Ground-state bootstrap of a loop of three Josephson junctions

Superconducting islands 1 and 2 and the ground, 0, are joined by the junctions 1–0, 1–2 (flux phase π/2) and 2–0. A junction of the default area, 1, has capacitance C and Josephson energy 1, in units of e²/2C. H = 4nᵀc⁻¹n + V, where c is the capacitance matrix in units of C, nⱼ = −i ∂/∂φⱼ counts Cooper pairs, with no cut-off, and
  V = −cos φ₁ − cos φ₂ + sin(φ₁ − φ₂).
Bound the ground energy E₀ on both sides.

Bounds, including derived ones, are rounded outwards (lower ones down, upper ones up). Gaps and growth factors come from the printed numbers.

Here c = [2, −1; −1, 2], so the charging energy is (8n₁² + 8n₁n₂ + 8n₂²)/3. The ground state is invariant under (φ₁, φ₂) → (−φ₂, −φ₁). For an angle θ, write i[H, θ] = 2κm with [θ, m] = i, and V′ = i[m, V]. The stationarity of m sin tθ is the recursion 2κt⟨m cos tθ m⟩ = ⟨V′ sin tθ⟩ − ½κt³⟨cos tθ⟩. For instance, at t = 1:
  θ = φ₁: κ = 8/3, m = n₁ + 0.5n₂, V′ = sin φ₁ + 0.5 sin φ₂ + 0.5 cos(φ₁ − φ₂)
    ⟨m cos θ m⟩ = (6 − 16⟨cos φ₁⟩ + 3⟨sin φ₂⟩ − 6⟨cos 2φ₁⟩ − 3⟨cos(φ₁ + φ₂)⟩ + 3⟨cos(φ₁ − φ₂)⟩ + 3⟨sin(2φ₁ − φ₂)⟩)/64
  θ = φ₁ − φ₂: κ = 8/3, m = 0.5n₁ − 0.5n₂, V′ = 0.5 sin φ₁ − 0.5 sin φ₂ + cos(φ₁ − φ₂)
    ⟨m cos θ m⟩ = (3⟨cos φ₁⟩ + 3⟨cos φ₂⟩ − 16⟨cos(φ₁ − φ₂)⟩ − 3⟨cos(2φ₁ − φ₂)⟩ − 3⟨cos(φ₁ − 2φ₂)⟩ + 6⟨sin(2φ₁ − 2φ₂)⟩)/64

For a real periodic F, H is the local energy ε = (H exp F)/exp F plus a positive form in the operators ∂ⱼ − ∂ⱼF. Take
  F = 0.26 cos φ₁ + 0.26 cos φ₂ − 0.26 sin(φ₁ − φ₂)
  ∂₁F = −0.26 sin φ₁ − 0.26 cos(φ₁ − φ₂)
  ∂₂F = −0.26 sin φ₂ + 0.26 cos(φ₁ − φ₂)
  ε = (−507 − 575 cos φ₁ + 169 sin φ₁ − 575 cos φ₂ − 169 sin φ₂ + 169 cos 2φ₁ + 169 cos(φ₁ + φ₂) − 169 cos(φ₁ − φ₂) + 575 sin(φ₁ − φ₂) + 169 cos 2φ₂ − 169 sin(2φ₁ − φ₂) − 169 sin(φ₁ − 2φ₂) − 169 cos(2φ₁ − 2φ₂))/1875
A sum of squares proves ε ≥ −0.94, so E₀ ≥ −0.94.

At level L, an operator O combines products of up to L of V's exponentials, and of up to L − 1 with one nⱼ. Every state has ⟨O†O⟩ ≥ 0, and the ground state is stationary and has ⟨O†[H, O]⟩ ≥ 0 too. The least and greatest ⟨H⟩ that they allow bound E₀, by exactly checked semidefinite duals. The gap is from the lower bound to the best trial energy, relative to the energy gained from V, −E₀ ≈ 0.545.

L | operators | lower, from ⟨O†O⟩ alone | lower | upper | gap | seconds
1 | 9 | −0.817 | −0.655 | none | 0.20 | 0.08
2 | 33 | −0.558 | −0.54530 | 0.530 | 9.0×10⁻⁴ | 0.4
3 | 75 | −0.54502 | −0.544810405 | 0.193 | 8.1×10⁻⁸ | 4

Trial states give E₀ ≤ −0.394 (a product state) and E₀ ≤ −0.544810361 (all |nⱼ| ≤ 15). The bootstrap's upper bound can't pass about −0.28, the ground energy with n shifted by (1/3, 1/3), whose commutators are the same. With constraints left out at level 2:

restriction | lower | distance from the best trial energy grows by
no exponential multiplies an nⱼ | −0.564 | ×39
only multiples of one term's angle | −0.5470 | ×4.5
⟨O†[H, O]⟩ ≥ 0 only at level 1, stationarity kept | −0.557 | ×25
no product of two exponentials | −0.572 | ×56
no new operator uses φ₁ − φ₂ | −0.569 | ×49

The constraints bound other means too. The last two columns are uncertified.

mean of | certified at level 2, with ⟨H⟩ ≤ the trial energy | an optimum of ⟨O†O⟩ ≥ 0 at level 1 | product state
cos φ₁ | [0.345, 0.358] | 0.44 | 0.36
sin(φ₁ − φ₂) | [−0.359, −0.343] | −0.44 | −0.085
n₁² | [0.1229, 0.1316] | 0.13 | 0.078
n₁n₂ | [−0.0666, −0.0607] | −0.063 | 0 within 10⁻⁴
cos(φ₁ − φ₂) | [0.144, 0.157] | 0.23 | 0.12

O = cos φ₁ + 0.9 sin φ₁ − cos φ₂ + 0.9 sin φ₂ has zero mean, ⟨O[H, O]⟩ ≤ 6.058 and ⟨O²⟩ ≥ 2.16, so E₁ − E₀ ≤ 2.805 (diagonalization gives 2.438). With a flux phase of 0 on junction 1–2 instead, level 2 and a trial state put E₀ in [−0.68301, −0.68211], lower by at least 0.137. With a flux phase of π on junction 1–2 instead, level 2 and a trial state put E₀ in [−0.38319, −0.38299], higher by at least 0.161. Second-order perturbation theory gives −0.5625, which is provably too low.